Delsarte–Yudin bounds for 126 particles on the sphere S⁷ with the long-range repulsion −r^(3/2)

N = 126 classical particles lie on the unit sphere in ℝ⁸, and r is the chord between two. The energy E sums −r^(3/2) over all 7875 pairs, and E₀ is its minimum.

Bounds are rounded outwards (lower ones down, upper ones up). Gaps come from the printed bounds, and shares of the gap are rounded so that they add up.

With t = x·y = 1 − r²/2, a pair has f(t) = −(2 − 2t)^(3/4). The zonal polynomials of S⁷ are P₁ = t, P₂ = (8t² − 1)/7, P₃ = (10t³ − 3t)/7, P₄ = (40t⁴ − 20t² + 1)/21, P₅ = (56t⁵ − 40t³ + 5t)/21, P₆ = (896t⁶ − 840t⁴ + 180t² − 5)/231, … By the addition theorem, each structure factor S_k = 1 + (1/63) Σ_pairs P_k(t) is a sum of squares. For h = Σ c_k P_k,
E = 7938 c₀ − 63 h(1) + Σ_pairs (f − h) + 63 Σ_(k≥1) c_k S_k,
so E₀ ≥ 7938 c₀ − 63 h(1) if h ≤ f and c₁, c₂, … ≥ 0.

Where should h touch f? The uniform moments are ⟨t^j⟩ = 0, 1/8, 0, 3/80, 0, 1/64, … If S₁ to S_m vanished, a particle's 125 partners would have Σ t^j = 126⟨t^j⟩ − 1 = −1, 59/4, −1, 149/40, −1, 31/32, … up to j = m. Rule m, the Gauss or Radau quadrature for these sums, puts w partners at each root t of a polynomial. As f's derivatives are nonnegative, its Hermite interpolant there is an h ≤ f. Each has c_k ≥ 0, and proves E₀ ≥ 63 Σ w f. The last column is the rule's own 1 + Σ w P_(m+1)(t), which no real configuration can make negative. All entries are calculated from the unrounded t and w.
m | polynomial | t (w) | f(t) | lower bound | S_(m+1)
1 | 125t + 1 | −0.008 (125) | −1.692 | −13324 | −17
2 | (t + 1)(496t − 55) | −1 (13.38), 0.111 (111.62) | −2.828, −1.540 | −13212.7 | −17
3 | 468t² + 28t − 55 | −0.374 (58.52), 0.314 (66.48) | −2.134, −1.267 | −13177.15 | −3.7
4 | (t + 1)(550t² − 54t − 55) | −1 (2.35), −0.271 (68.62), 0.369 (54.03) | −2.828, −2.013, −1.191 | −13174.01 | −2.9
5 | 410t³ + 140t² − 95t − 14 | −0.625 (15.99), −0.132 (66.3), 0.415 (42.7) | −2.420, −1.845, −1.125 | −13173.010 | 0.78
At m = 6 the rule needs w = −1.6 at t = −1. Rule 5 has S₇ = 2.9, S₈ = 1.3, S₉ = −0.39, S₁₀ = 0.94, S₁₁ = 1.5.

For an explicit h of degree 5, round the nodes to −0.6, −0.6, −0.1, −0.1, 0.4, 0.4 (doubled where h is tangent). Calculated unrounded and shown to 7 decimals, f's divided differences are
order 0: −2.392558, −2.392558, −1.8064128, −1.8064128, −1.1465314, −1.1465314
order 1: 1.1215116, 1.1722904, 1.2316451, 1.319763, 1.4331642
order 2: 0.1015577, 0.1187094, 0.1762357, 0.2268024
order 3: 0.0343034, 0.0575263, 0.1011334
order 4: 0.023223, 0.0436071
order 5: 0.0203842
h = −2.392558 + 1.1215116(t + 0.6) + 0.1015577(t + 0.6)² + 0.0343034(t + 0.6)²(t + 0.1) + 0.023223(t + 0.6)²(t + 0.1)² + 0.0203842(t + 0.6)²(t + 0.1)²(t − 0.4)
= −1.6818012 + 1.2611856t + 0.1570566t² + 0.0678347t³ + 0.0436071t⁴ + 0.0203842t⁵
= −1.6605338 + 1.2840841 P₁ + 0.1565027 P₂ + 0.0576764 P₃ + 0.0228937 P₄ + 0.0076441 P₅.
Here f − h = (t + 0.6)²(t + 0.1)²(t − 0.4)² f⁽⁶⁾(ξ)/720 ≥ 0, h(1) = −0.131733 and E₀ ≥ −13173.02.

Rule 5 violates S₉ ≥ 0. Linear programs go further, with h ≤ f proved in interval arithmetic.
degree | k > 5 held at S_k ≈ 0 | nearest shells t (w) with w ≥ 0.01, uncertified | lower bound | next S_k ≤ −0.002 (k ≤ 20) | seconds
9 | 9 | −0.414 (12.95), −0.103 (60.18), 0.419 (41.63) | −13172.982 | – | 0.04

The best of 72 numerical descents has, numerically, 126 inequivalent sites, with t from −0.87 to 0.573. Its verified energy gives −13172.982 ≤ E₀ ≤ −13172.777. Random positions average −13074.84, so the correlation energy (the amount that the upper bound saves) is 97.94. Relative to the correlation energy, the gap is 154% at degree 1, 41% at 2, 4.5% at 3, 1.3% at 4, 0.24% at 5 and 0.21% at 9.

Of the remaining gap of 0.205, Σ (f − h) supplies 55.4% (all shares are uncertified, and from unrounded values). Here the trial's pairs are assigned to the relaxed optimum's nearest shell in t:
r | partners, relaxed | partners, trial | share of gap
1.078 | 41.6 | 44.22 | 42.9%
1.486 | 60.2 | 50.3 | 6.5%
1.681 | 12.9 | 22.49 | 0.6%
1.827 | 10.2 | 7.98 | 5.4%
The S_k supply 44.6%. Forbidding P_k at degree 9 adds the last column to the relative gap. A 0 means zero within the solvers' tolerance.
k | c_k | relaxed S_k | trial S_k | share of gap | loss
1 | 1.28 | 0 | 2.1×10⁻¹¹ | under 0.1% | 5000%
2 | 0.157 | 0 | 3.0×10⁻⁶ | under 0.1% | 137%
3 | 0.0577 | 0 | 0.00026 | 0.5% | 33%
4 | 0.0230 | 0 | 0.0032 | 2.2% | 3.9%
5 | 0.00737 | 0 | 0.059 | 13.6% | 0.90%
6 | 0 | 0.95 | 1.5 | 0% | 0
7 | 0 | 2.6 | 1.9 | 0% | 0
8 | 0 | 1.2 | 0.81 | 0% | 0
9 | 0.00123 | 0 | 0.74 | 28.3% | 0.029%

No slack term can exceed the gap, so a ground state has S₁ ≤ 0.205/(63c₁) ≤ 0.0026, or |Σx| ≤ 0.58.